A spin-4 Bose gas with collision energies 3, 8, 4, 0, 7: bounds for all particle numbers

N bosons of spin f = 4 share one spatial mode, so each has 9 states. With n_F the number of pairs of total spin F = 0, 2, 4, 6, 8,
H = 3 n₀ + 8 n₂ + 4 n₄ + 7 n₈.
Bound the ground-state energy E_N for every N, and the energy per pair e = lim 2E_N/N².

Bounds are rounded outwards (lower ones down, upper ones up). Pair fractions are rounded to sum to 1.

The energy per pair is linear in the fractions x_F of pairs with each F, and any condensate bounds it from above. In one Zeeman state the x_F are squared Clebsch–Gordan coefficients, and the energies are about 7 for |4⟩, 3.733 for |3⟩, 4.274 for |2⟩, 5.192 for |1⟩ and 4.800 for |0⟩. The lowest has x = (0, 0, 0, 7/15, 8/15). Among all superpositions of two Zeeman states, the following have the two lowest interior minima. The state √p |3⟩ + √(1 − p) |−3⟩ has at most (56/15) p² + (56/15) (1 − p)² + 5.5628 p(1 − p), which is at most 3.258 at p = 1/2. The state √p |2⟩ + √(1 − p) |−2⟩ has at most (3056/715) p² + (3056/715) (1 − p)² + 4.7449 p(1 − p), which is at most 3.324 at p = 1/2. Varying all 9 amplitudes gives e ≤ 3.042, with x ≈ (0.11111, 0, 0.22844, 0.40404, 0.25641).

For k = 1, …, 8, the rank-k multipole's square, N + 2 Σ R_k(F) n_F with the 6j symbol R_k(F) = 9{4 4 F; 4 4 k}, isn't negative. So G_k = Σ R_k(F) x_F ≥ −1/(N − 1), which tends to 0. Minimizing over the x_F under such conditions bounds e from below. Start from e ≥ 0 at x₆ = 1, and each time impose the violated one that gains most. Bounds come from the unrounded minima.
1. G₂ = (1540 x₀ + 883 x₂ − 230 x₄ − 791 x₆ + 784 x₈)/1540 is −0.514 there. Imposing G₂ ≥ 0 gives e ≥ 1.018, at x₀ = 113/333 and x₆ = 220/333. In its place, G₃ (which was −0.15) would give 0.983.
2. G₃ = (−770 x₀ − 167 x₂ + 365 x₄ − 119 x₆ + 196 x₈)/770 is −0.441 there. Imposing G₃ ≥ 0 gives e ≥ 2.757, at x₀ ≈ 0.212, x₄ ≈ 0.530 and x₆ ≈ 0.258. In its place, G₇ (which was −0.30) would give 2.702, G₁ (which was −0.31) would give 2.061 and G₅ (which was −0.061) would give 1.363.
3. G₁ = (−20 x₀ − 17 x₂ − 10 x₄ + x₆ + 16 x₈)/20 is −0.464 there. Imposing G₁ ≥ 0 gives e ≥ 3.041, at x₀ = 1/9, x₄ = 98/429, x₆ = 40/99 and x₈ = 10/39. In its place, G₅ (which was −0.26) would give 3.041.
All 8 now hold. As Σ x_F = 1,
3 x₀ + 8 x₂ + 4 x₄ + 7 x₈ = 435/143 + (123/26) G₂ + (811/195) G₃ + (2633/4290) G₁ + (477/130) x₂,
so for every N, (435/143) N(N − 1) − (1359/143) N ≤ 2E_N ≤ 3.042 N(N − 1).

Before rounding, the two sides agree within 10⁻⁵, so no condensate beats the best one found by more than that, while the mean over all pair states is 22/5. Unrounded, the best condensate has G₁ ≈ 0, G₂ ≈ 0, G₃ ≈ 0, G₄ ≈ 0.23, G₅ ≈ 0, G₆ ≈ 0.28, G₇ ≈ 0, G₈ ≈ 0.14.

At finite N, the bounds on E_N are:
N | ≥ (same certificate) | ≥ (linear program at this N) | ≤ (diagonalization) | ≤ (condensate)
6 | 17.1 | 17.1 | 36.9 | 45.7
8 | 47.1 | 47.1 | 73.5 | 85.2
9 | 66.7 | 66.7 | 96.3 | 109.6
12 | 143.7 | 143.7 | 182.6 | 200.8
16 | 289.0 | 289.0 | 340.5 | 365.1